An electron in a hard sphere with an axial octupole

In atomic units and without spin, H = ½p² + 10(2z³ − 3x²z − 3y²z) in the continuum ball r < 1, with ψ = 0 at its wall. Enclose E, the lowest level with L_z = 1. Levels are counted within that sector.

Bounds are rounded outwards (lower ones and floors down, upper ones up). Gaps come from the printed numbers.

Split off U = 10(2z³ − 3x²z − 3y²z), which is at least −20 in the ball. The rest separates, and local energies bound its first levels:
level | orbital | at least | with U = −20
1 | 2p | 10.09 | −9.91
2 | 3d | 16.60 | −3.40
3 | 4f | 24.41 | 4.41
4 | 3p | 29.83 | 9.83
5 | 5g | 33.47 | 13.47
6 | 4d | 41.35 | 21.35

Try f = r(1 − r)Y(1, 1), where Y(ℓ, m) are normalized spherical harmonics with Condon–Shortley signs.
  (2z³ − 3x²z − 3y²z)Y(1, 1) = r³[−(6√5/35)Y(2, 1) + (2√30/21)Y(4, 1)], and ⟨r³⟩ = 7/24.
With ⟨½p²⟩ = 21/2, E ≤ 10.5, and the variance is 34.88. Temple's bound E ≥ ⟨H⟩ − variance/(ρ − ⟨H⟩) needs a floor ρ under level 2 but above ⟨H⟩, and −3.40 is too low.

To raise it, replace U by sU − 20(1 − s), so that every level rises with s. A floor ρ for one level then stays valid at larger s. There, each negative root of (H − ρ)v = μ(H − ρ)²v in a basis gives a floor ρ + 1/μ for one of the levels below (Lehmann). With 105 polynomials, and each s chosen beforehand from their Ritz values:
s | floor used | new floors, from level 1 | seconds, given the matrices
0.35 | 21.35 for level 6 | −2.94, 3.60, 11.38, 16.76, 20.51 | 0.007
0.5 | 20.51 for level 5 | 0.02, 6.59, 14.35, 19.69 | 0.007
0.75 | 19.69 for level 4 | 4.93, 11.56, 19.26 | 0.005
1 | 19.26 for level 3 | 9.81, 16.53 | 0.005
With ρ = 16.53 as the floor for level 2, the single function f gives E ≥ 10.500 − 34.88/6.03 ≥ 4.7. Three orthogonal functions, each normalized, do better:
function | row of H | row of H² | coefficient
r(1 − r)Y(1, 1) | 10.500, 2.711, −1.260 | 145.13, 221.99, −43.30 | 20
r(1 − r)(r − 5/8)Y(1, 1) | 2.711, 32.700, −0.976 | 221.99, 1603.30, −68.42 | −3
r²(1 − r)Y(2, 1) | −1.260, −0.976, 18.000 | −43.30, −68.42, 462.87 | 1
That mixture has ⟨H⟩ ≈ 4142.436/410 ≈ 10.104, ⟨H²⟩ ≈ 44984.29/410 ≈ 109.72 and variance 7.63, so 8.9 ≤ E ≤ 10.2.

Lehmann's lower bound is Temple's for the best mixture. Here it and Ritz's upper bound use polynomials in r, x, y and z that vanish at the wall, and Δ ≈ 6.72 is the distance to level 2.
degree | functions | Lehmann from 16.53 | Ritz | gap/Δ | seconds, given the matrices
2 | 1 | 4.7 | 10.6 | 0.88 | 0.004
3 | 3 | 8.9 | 10.1 | 0.18 | 0.004
4 | 6 | 9.46 | 9.93 | 0.070 | 0.004
5 | 10 | 9.63 | 9.84 | 0.031 | 0.005
6 | 15 | 9.8072 | 9.8148 | 0.0011 | 0.005
8 | 28 | 9.8108 | 9.8138 | 4.5e-4 | 0.004
10 | 45 | 9.813619 | 9.813645 | 3.9e-6 | 0.005
12 | 66 | 9.81364244 | 9.81364310 | 9.8e-8 | 0.008
The first floor, −3.40, is below E itself.

The best function has ⟨2z³ − 3x²z − 3y²z⟩ ≈ −0.0558 (f has 0), and its largest weights are 0.9707 on Y(1, 1), 0.0249 on Y(2, 1), 0.0043 on Y(4, 1), 5.7e-5 on Y(5, 1) and 9.4e-6 on Y(7, 1) (uncertified).

Scaling the applied field:
factor | steps in s | level 2's floor before | after | lower | upper
0.1 | 1 | 14.60 | 16.60 | 10.0925 | 10.0926
0.3 | 1 | 10.60 | 16.60 | 10.0697 | 10.0698
0.7 | 3 | 2.60 | 16.57 | 9.9566 | 9.9567
1 | 4 | −3.40 | 16.53 | 9.8136 | 9.8137
1.3 | 6 | −9.40 | 16.47 | 9.6221 | 9.6222